Ground-state positivity for a compass model in a field on a graph of five sites and five bonds

Each site has a spin ½ with Pauli matrices X, Y, Z, and a string is a product of these. Without a trial state, bound ⟨O⟩ from below in every ground state, for
  (a) H = 2Y₁Y₂ + 2X₂X₃ + 3X₂X₄ + 3Z₂Z₅ + 3Y₄Y₅ − Y₁ − Y₂ − Y₃ − Y₄ − Y₅
    O = −X₂X₃
  (b) H = X₁X₂ + Y₂Y₃ + Z₂Z₄ + X₂X₅ + Y₄Y₅ − Z₁ − Z₂ − Z₃ − Z₄ − Z₅
    O = Z₅

Lower bounds are rounded down. Percentages come from the rounded numbers as printed.

(a) No operator A can lower a ground state's energy E₀, so ⟨A†[H, A]⟩ = ⟨A†(H − E₀)A⟩ ≥ 0. Write Re for the Hermitian part. Squares have nonnegative means in any state. Take
  A₁ = 3Y₃ − iX₂Z₃
    [H, A₁] = −4Y₁Z₂Z₃ + 12iX₂Z₃ − 4Y₃ + 6Y₂Z₃Z₅ + 2Z₂Z₃ − 2X₂X₃
    Re(A₁†[H, A₁]) = −24 − 4Y₁Y₂ − 40X₂X₃ − 6Z₂Z₅ + 2Y₂ + 2Y₃
  A₂ = 2 + 5X₂X₃ + 2iY₁Z₂X₃ − 3iY₂X₃Z₅ − iZ₂X₃
    A₂†A₂ = 43 + 20X₂X₃ + 20Y₁Y₂ + 30Z₂Z₅ − 10Y₂ − 4Y₁
Let W = 5Re(A₁†[H, A₁]) + A₂†A₂, and compare it with O term by term:
operator | coefficient in W | in 180·O
X₂X₃ | 5·(−40) + 20 = −180 | −180
Y₁Y₂ | 5·(−4) + 20 = 0 | 0
Z₂Z₅ | 5·(−6) + 30 = 0 | 0
Y₂ | 5·2 − 10 = 0 | 0
Y₃ | 5·2 = 10 | 0
Y₁ | −4 | 0
1 | 5·(−24) + 43 = −77 | 0
So 180·O = W + 77 − 10Y₃ + 4Y₁. As ⟨W⟩ ≥ 0 and no string's mean exceeds 1 in size, ⟨O⟩ ≥ (77 − 10 − 4)/180 = 0.35.

Numerically (uncertified) the mean is 0.644, of which the bound proves 54%.

(b) A commutator with H has mean 0 in any eigenstate. Take
  A₁ = 6X₅ + 5iY₅ + iY₄Z₅
    [H, A₁] = 2Z₂X₄Z₅ − 10X₂Z₅ + 2X₂Y₄Y₅ − 12iY₄Z₅ − 12X₅ − 2X₄Z₅ − 12iY₅
    Re(A₁†[H, A₁]) = −144 − 2Z₂Z₄ − 52X₂X₅ − 84Y₄Y₅ + 2Z₄ + 132Z₅ + 10Z₂X₄X₅ − 10X₄X₅
  A₂ = 7Y₅ − 7iX₅ − Y₄
    [H, A₂] = 2iZ₂X₄ + 14iX₂Z₅ − 14Y₄Z₅ − 14Y₅ − 2iX₄ + 14iX₅
    Re(A₂†[H, A₂]) = −196 − 2Z₂Z₄ − 98X₂X₅ − 84Y₄Y₅ + 2Z₄ + 210Z₅ − 14Z₂X₄X₅ + 14X₄X₅
  A₃ = 1 − 3Z₅ − 2iX₂Y₅ + 2iY₄X₅
    A₃†A₃ = 18 − 6Z₅ + 12X₂X₅ + 12Y₄Y₅
  i[H, Y₄X₅]/2 = Z₂X₄X₅ + Z₅ − X₄X₅ + Y₄Y₅, whose mean is 0
Let W = 2Re(A₁†[H, A₁]) + 3Re(A₂†[H, A₂]) + 33A₃†A₃ + 24(i[H, Y₄X₅]/2):
operator | in W | in 720·O
Z₅ | 2·132 + 3·210 + 33·(−6) + 24 = 720 | 720
Z₂Z₄ | 2·(−2) + 3·(−2) = −10 | 0
X₂X₅ | 2·(−52) + 3·(−98) + 33·12 = −2 | 0
Y₄Y₅ | 2·(−84) + 3·(−84) + 33·12 + 24 = 0 | 0
Z₄ | 2·2 + 3·2 = 10 | 0
Z₂X₄X₅ | 2·10 + 3·(−14) + 24 = 2 | 0
X₄X₅ | 2·(−10) + 3·14 + 24·(−1) = −2 | 0
1 | 2·(−144) + 3·(−196) + 33·18 = −282 | 0
So 720·O = W + 282 + 10Z₂Z₄ + 2X₂X₅ − 10Z₄ − 2Z₂X₄X₅ + 2X₄X₅. Thus ⟨O⟩ ≥ (282 − 10 − 2 − 10 − 2 − 2)/720 = 16/45 ≥ 0.3555.

Numerically the mean is 0.648, of which the bound proves 55%.